The ground-state spin of Ni₈ as a polyhedron of 4 triangles and 4 quadrilaterals

All 8 sites are Ni²⁺ (s = 1). H = Σ J Sᵢ·Sⱼ over 14 bonds (model values, cm⁻¹):
J = 20 on 2–6, 4–8
J = 4 on 1–2, 1–4, 1–8, 2–3, 2–7, 3–4, 3–6, 4–5, 5–6, 5–8, 6–7, 7–8
Without diagonalizing, which total spin from 0 to 8 has the least energy E(S)? M is the total Sᶻ.

Bounds are rounded outwards (lower ones down, upper ones up). Differences and the percentage come from the printed bounds.

Lieb–Mattis fails on the loop 1–4–8–1, with its 3 antiferromagnetic bonds. A best collinear state turns 2, 4, 5, 7 down and frustrates 1–8, 2–7, 3–6, 4–5, for an energy −88 + 2×16 = −56 and |M| = 0.

S(A) sums the spins on the sites A, and a ⊗ b → c gives the sizes of two spins and of their sum. In a coupled state Sᵢ acts as gᵢS(A) (projection theorem), with g = 1 at first. Joining A to B adds the energy K times the product S(A)·S(B), where K = Σ J gᵢgⱼ over the bonds between them:
  Align S(1,6) to 2: g = 1/2.
  Align S(2,5) to 2: g = 1/2.
  Align S(3,8) to 2: g = 1/2.
  Align S(4,7) to 2: g = 1/2.
  S(1,6) with S(2,5), 2 ⊗ 2 → 0: product (0 − 6 − 6)/2 = −6, K = 2×4×(1/2)×(1/2) + 20×(1/2)×(1/2) = 7, energy −42.
  S(3,8) with S(4,7), 2 ⊗ 2 → 0: product (0 − 6 − 6)/2 = −6, K = 2×4×(1/2)×(1/2) + 20×(1/2)×(1/2) = 7, energy −42.
So min E ≤ −2×42 = −84, with S = 0. A matrix-product state certifies E(0) ≤ −88.698. Any sector with a lower bound above that is out.

Split H − 36M into solvable pieces, whose minima add up to a lower bound. M′ is a piece's own M:
  12 S₂·S₆ − 12M′ is least at 1 ⊗ 1 → 0: 12×(−2) − 12×0 = −24; likewise S₄·S₈
  2 S₂·S(1,6) − 4M′ is least at 1 ⊗ 2 → 1: 2×(−3) − 4×1 = −10; likewise S₄·S(3,8), S₆·S(2,5) and S₈·S(4,7)
  2 S₂·S(1,3,7) − 8M′ is least at 1 ⊗ 3 → 3: 2×(−1) − 8×3 = −26; likewise S₄·S(1,3,5), S₆·S(3,5,7) and S₈·S(1,5,7)
  S(1,4,8)² − 4M′ is least at spin 1: 2 − 4×1 = −2; likewise S(2,3,6)², S(2,6,7)² and S(4,5,8)²
Bonds in several pieces get their full J: 2×2 = 4 on 1–2, 1–4; 12 + 4×2 = 20 on 2–6 (and bonds equivalent by symmetry). The pieces' fields total 3×8 + 2×4 = 32 on 1, 3, 5, 7; 12 + 8 + 4×4 = 36 on 2, 4, 6, 8. The field missing on single spins costs at most 4×4×1 = 16. Subtract the squares' s(s+1) terms, 24. The sum is −2×24 − 4×10 − 4×26 − 4×2 − 16 − 24 = −240, so at M = S, E(S) ≥ −240 + 36S. That reaches −88.698 at S ≈ 4.20, and excludes S ≥ 5.

A moment bound minimizes ⟨H⟩ requiring only ⟨O†O⟩ ≥ 0 for spin polynomials O of a given degree (at degree 3, scalars and vectors on connected sites), and that S² acts as S(S+1) in the moments used. Optimality adds two facts about a sector's lowest state: ⟨[H, Sᵢ·Sⱼ×Sₖ]⟩ = 0, and ⟨[O, [H, O]]⟩ ≥ 0 for O = Σ c Sᵢ·Sⱼ. Certified bounds on E(S) (costs are for S = 0), with a dash where one wasn't run:
S | multiplets | degree 1 (7 moments, <0.1 s) ≥ | degree 2 (78, <0.1 s) ≥ | + optimality (78, 0.2 s) ≥ | + degree 3 (409, 0.7 s) ≥ | trial ≤
0 | 91 | −112.001 | −89.108 | −89.062 | −88.701 | −88.698
1 | 232 | −111.622 | −89.031 | −88.931 | −88.203 | −87.925
2 | 280 | −110.545 | −88.639 | – | – | −87.215
3 | 238 | −107.854 | −87.023 | – | – | –
4 | 154 | −101.433 | −81.611 | – | – | –
The spins not listed are already excluded.

Degree 1 removes none; degree 2 removes S = 2, 3 and 4; optimality removes none; degree 3 removes S = 1. E(0) is enclosed to 0.003 cm⁻¹ (0.0034% of 88.698). So the ground state has S = 0, as the collinear state suggests. The lowest level of another spin lies between −88.639 + 88.698 = 0.059 and −87.925 + 88.701 = 0.776 cm⁻¹ higher.

Uncertified, symmetrized ⟨Sᵢ·Sⱼ⟩ at S = 0 in the last relaxation (trial state in brackets), for one bond of each symmetry class: −1.01 (−1.01) on 1–2, −0.01 (−0.01) on 1–4, −1.81 (−1.81) on 2–6.